A stack of five layers of electrons and holes

Fermions with the Coulomb interaction fill parallel planes, each with density 1/(πr_s²) and a neutralizing background in that plane, with no tunnelling. In Hartree units, we bound the ground-state energy per particle, ε, for d = 0.4, 1 and 2.

Layer | Height z | Charge | r_s | Flavours | Principal masses
1 | 0 | −1 | 1.5 | 2 | 5
2 | d | 1 | 0.6 | 2 | 2, 10
3 | 2d | −1 | 0.8 | 2 | 5
4 | 4d | 1 | 1 | 2 | 5, 10
5 | 6d | 1 | 1.5 | 6 | 2

Bounds on ε are rounded outwards (lower ones down, upper ones up). Gaps and the trial's gain come from the printed numbers.

A layer with ν flavours has kinetic energy at least t = 1/(ν m r_s²), and its Fermi sea has the exchange energy −8/(3π√ν r_s), with m the masses' geometric mean and exchange reduced by the ellipse. From above, each layer is independently a sea, a polarized sea or a crystal (a polarized determinant of Gaussians on a triangular lattice). Let x be its share of the particles.

Layer | Share x | t | Exchange | Best state | Kinetic | Potential
1 | 64/897 | 0.0444 | −0.400 | crystal | 0.1276 | −0.6289
2 | 400/897 | 0.3106 | −0.961 | polarized | 0.6211 | −1.3595
3 | 225/897 | 0.1562 | −0.750 | crystal | 0.3936 | −1.1459
4 | 144/897 | 0.0707 | −0.596 | crystal | 0.1902 | −0.9182
5 | 64/897 | 0.0370 | −0.231 | polarized | 0.2222 | −0.5659
So Σxt = 0.1948 and ε ≤ −0.695.

From below (Onsager, Lieb–Narnhofer), smear each charge of layer i, and its background, over a ball of radius Rᵢ, and let zᵢⱼ be the layers' distances. By Newton's theorem that can only lower repulsion, and leaves attraction alone if Rᵢ + Rⱼ ≤ zᵢⱼ. The smeared energy is positive, once the self-energies 3x/(5R) are added. A sheet's potential is −2πn|z|, so unsmearing the backgrounds costs xᵢ⟨|zᵢⱼ + h − h′| − zᵢⱼ⟩/r_s,j² for each ordered pair of layers, h and h′ being heights in their balls. Within a layer that's 18xR/(35r_s²). For hollow shells 3/5 and 18/35 become 1/2 and 2/3.

d = 0.4 | 1 | 2 | 3 | 4 | 5
R | 0.186 | 0.214 | 0.186 | 0.614 | 1.138
R/r_s | 0.12 | 0.36 | 0.23 | 0.61 | 0.76
self-energy | 0.2302 | 1.2503 | 0.8091 | 0.1569 | 0.0376
own background | 0.0030 | 0.1363 | 0.0375 | 0.0507 | 0.0186
Opposite charges about touch for 1–2 (0.186 + 0.214 ≤ 0.4), 2–3 (0.214 + 0.186 ≤ 0.4) and 3–4 (0.186 + 0.614 ≤ 0.8). The overlap 4–5 (0.614 + 1.138 > 0.8) costs 0.0054. So ε ≥ 0.1948 − 2.4841 − 0.2461 − 0.0054, which certifies −2.541.

d = 1 | 1 | 2 | 3 | 4 | 5
R | 0.52 | 0.48 | 0.52 | 1.07 | 1.57
R/r_s | 0.35 | 0.80 | 0.65 | 1.1 | 1.0
self-energy | 0.0823 | 0.5574 | 0.2894 | 0.0900 | 0.0273
own background | 0.0085 | 0.3058 | 0.1048 | 0.0883 | 0.0256
Opposite charges about touch for 1–2 (0.52 + 0.48 ≤ 1) and 2–3 (0.48 + 0.52 ≤ 1). The overlap 4–5 (1.07 + 1.57 > 2) costs 0.0002. So ε ≥ 0.1948 − 1.0464 − 0.5330 − 0.0002, which certifies −1.385.

d = 2 | 1 | 2 | 3 | 4 | 5
R | 1.36 | 0.64 | 0.86 | 1.08 | 1.62
R/r_s | 0.91 | 1.1 | 1.1 | 1.1 | 1.1
self-energy | 0.0315 | 0.4181 | 0.1750 | 0.0892 | 0.0264
own background | 0.0222 | 0.4077 | 0.1733 | 0.0892 | 0.0264
Opposite charges about touch for 1–2 (1.36 + 0.64 ≤ 2). No two layers' balls overlap. So ε ≥ 0.1948 − 0.7402 − 0.7188, which certifies −1.265.

ε ≥ | d = 0.4 | d = 1 | d = 2
equal shells | −2.553 (R = 0.2) | −1.424 (R = 0.5) | −1.378 (R = 0.64)
unequal shells | −2.206 | −1.361 | −1.321
unequal balls | −2.541 | −1.385 | −1.265
best gap/0.890, the trial's gain over Σxt | 170% | 75% | 64%